Lowest level of a polyomino of 19 squares with hard, free and attractive walls

· · · · A ·
B C D E F G
H I J K L M
N O P Q · ·
R S · · · ·

In the union of these 19 unit squares, a particle has the energy ∫|∇ψ|² + ∮αψ², so that ∂ψ/∂n + αψ = 0 on the boundary. Here α = −1 along the bottom of RS; α = 0 (free, or Neumann) along the top of A; and α = ∞ (hard, ψ = 0) on every other wall. Bound the lowest eigenvalue λ, in the continuum, and decide its sign. Also bound s = ∫ψ² over the wall with α = −1, for the normalized ground state.

Bounds are rounded outwards (lower ones down, upper ones up). Gaps and the bounds on s come from the printed numbers.

Along a straight run of squares, the energy per unit probability is at least the lowest level of an interval with the same length and end coefficients.

direction | runs | length | α at the ends | level ≥
along x | A | 1 | ∞, ∞ | 9.869
along x | BCDEFG, HIJKLM | 6 | ∞, ∞ | 0.274
along x | NOPQ | 4 | ∞, ∞ | 0.616
along x | RS | 2 | ∞, ∞ | 2.467
along y | AFL | 3 | 0, ∞ | 0.274
along y | BHNR, CIOS | 4 | −1, ∞ | −0.999
along y | DJP, EKQ | 3 | ∞, ∞ | 1.096
along y | GM | 2 | ∞, ∞ | 2.467

No square's two runs are cheaper than B's, so slicing gives λ ≥ −0.725.

From above, try a piecewise bilinear ψ with these corner values:

 ·  ·  ·  ·  0  0  ·
 0  0  0  0  0  0  0
 0 10 14 11  5  1  0
 0 12 16 11  0  0  0
 0 11  0  0  0  ·  ·
 0 18  0  ·  ·  ·  ·

Summed over A to S, ∫|∇ψ|² = (0 + 400 + 904 + 960 + 474 + 94 + 4 + 736 + 120 + 106 + 496 + 94 + 4 + 796 + 732 + 1156 + 484 + 1384 + 1384)/6 = 5164/3 and ∫ψ² = (0 + 400 + 1744 + 1884 + 804 + 124 + 4 + 1456 + 6144 + 6136 + 1882 + 124 + 4 + 1588 + 3732 + 2212 + 484 + 2572 + 2572)/36 = 16933/18. The integral of ψ² is 216 where α = −1. So λ ≤ 27096/16933 ≤ 1.601.

Hersch's method gives each shared edge its own number p, and adds p∫ψ² over that edge to the energy on one side and −p∫ψ² on the other, which changes nothing in total. Each square then separates into intervals with these Robin coefficients at their ends (α at walls), and λ is at least the lowest square's level. The table gives each interval's two coefficients and its ground state, with rounded constants and coordinates measured within the square, and adds up the exact levels, each rounded down.

square | x ends: ground state | y ends: ground state | level ≥
A | (∞, ∞): sin(πx) | (−2.93, 0): cosh(2.95(1−y)) | 9.869 − 8.681 = 1.188
B | (∞, −0.75): sin(0.845x) | (−0.84, ∞): sin(0.682(1−y)) | 0.713 + 0.464 = 1.177
C | (0.75, 0): cos(0.771(1−x)) | (−0.8, ∞): sin(0.759(1−y)) | 0.594 + 0.576 = 1.170
D | (0, 0.43): cos(0.612x) | (−0.72, ∞): sin(0.891(1−y)) | 0.374 + 0.794 = 1.168
E | (−0.43, 0.51): sinh(0.368(1−x) + 0.91) | (−0.52, ∞): sin(1.14(1−y)) | −0.136 + 1.309 = 1.173
F | (−0.51, 1.56): sin(0.433(1−x) + 0.27) | (−0.25, 2.93): sin(0.997(1−y) + 0.33) | 0.187 + 0.994 = 1.181
G | (−1.56, ∞): sinh(1.37(1−x)) | (0.31, ∞): sin(1.75(1−y)) | −1.881 + 3.050 = 1.169
H | (∞, −0.67): sin(0.963x) | (−0.3, 0.84): sin(0.493(1−y) + 0.53) | 0.927 + 0.243 = 1.170
I | (0.67, 0.11): cos(0.819x − 0.69) | (−0.1, 0.8): cos(0.707y + 0.14) | 0.670 + 0.499 = 1.169
J | (−0.11, 0.61): cos(0.608x + 0.18) | (0.2, 0.72): cos(0.896y − 0.22) | 0.369 + 0.803 = 1.172
K | (−0.61, 1.32): sinh(0.278(1−x) + 0.21) | (0.92, 0.52): cos(1.12y − 0.69) | −0.078 + 1.257 = 1.179
L | (−1.32, 1.2): cosh(1.33(1−x) + 1.5) | (∞, 0.25): sin(1.72y) | −1.768 + 2.942 = 1.174
M | (−1.2, ∞): sinh(0.790(1−x)) | (∞, −0.31): sin(1.34y) | −0.625 + 1.806 = 1.181
N | (∞, −0.37): sin(1.29x) | (−0.57, 0.3): cosh(0.695(1−y) + 0.46) | 1.668 − 0.484 = 1.184
O | (0.37, 0.89): cos(1.05x − 0.34) | (−0.02, 0.1): cos(0.276y + 0.072) | 1.092 + 0.075 = 1.167
P | (−0.89, 0.66): cosh(0.939(1−x) + 0.87) | (∞, −0.2): sin(1.43y) | −0.882 + 2.050 = 1.168
Q | (−0.66, ∞): sin(0.976(1−x)) | (∞, −0.92): sin(0.486y) | 0.953 + 0.236 = 1.189
R | (∞, −0.07): sin(1.52x) | (−1, 0.57): cosh(1.07(1−y) + 0.59) | 2.325 − 1.154 = 1.171
S | (0.07, ∞): sin(1.61(1−x)) | (−1, 0.02): cosh(1.19(1−y) + 0.017) | 2.605 − 1.428 = 1.177

Hence λ ≥ 1.167, set by O. Subdividing tightens this. Each row below uses the optimal p on its grid for the lower bound, and Rayleigh–Ritz with piecewise biquadratic functions for the upper one. The best trial state's kinetic energy is 2.29. Graded parts grow as 1:3:5:… from both ends.

parts per side | numbers p | functions | lower | upper | gap/kinetic energy | time
1 | 27 | 59 | 1.173 | 1.274 | 4.4% | 10 ms
2 equal | 130 | 271 | 1.217 | 1.259 | 1.8% | 20 ms
4 graded | 564 | 1151 | 1.240 | 1.255 | 0.66% | 70 ms
8 graded | 2344 | 4735 | 1.2496 | 1.2540 | 0.19% | 0.3 s
16 graded | 9552 | 19199 | 1.2526 | 1.2538 | 0.052% | 1.2 s

The attraction is too weak to pull λ below zero, which the printed certificate is the first to prove.

If α = −1 is changed to β, the old ground state shows that the new level is at most 1.2538 + (β + 1)s.

β | lower | upper | hence
−1.5 | 0.18978 | 0.19034 | s ≤ 2.13
−1.1 | 1.1217 | 1.1235 | s ≤ 1.33
−0.9 | 1.3320 | 1.3343 | s ≥ 0.782
−0.5 | 1.4326 | 1.4347 | s ≥ 0.357

The best biquadratic trial state has s = 1.04.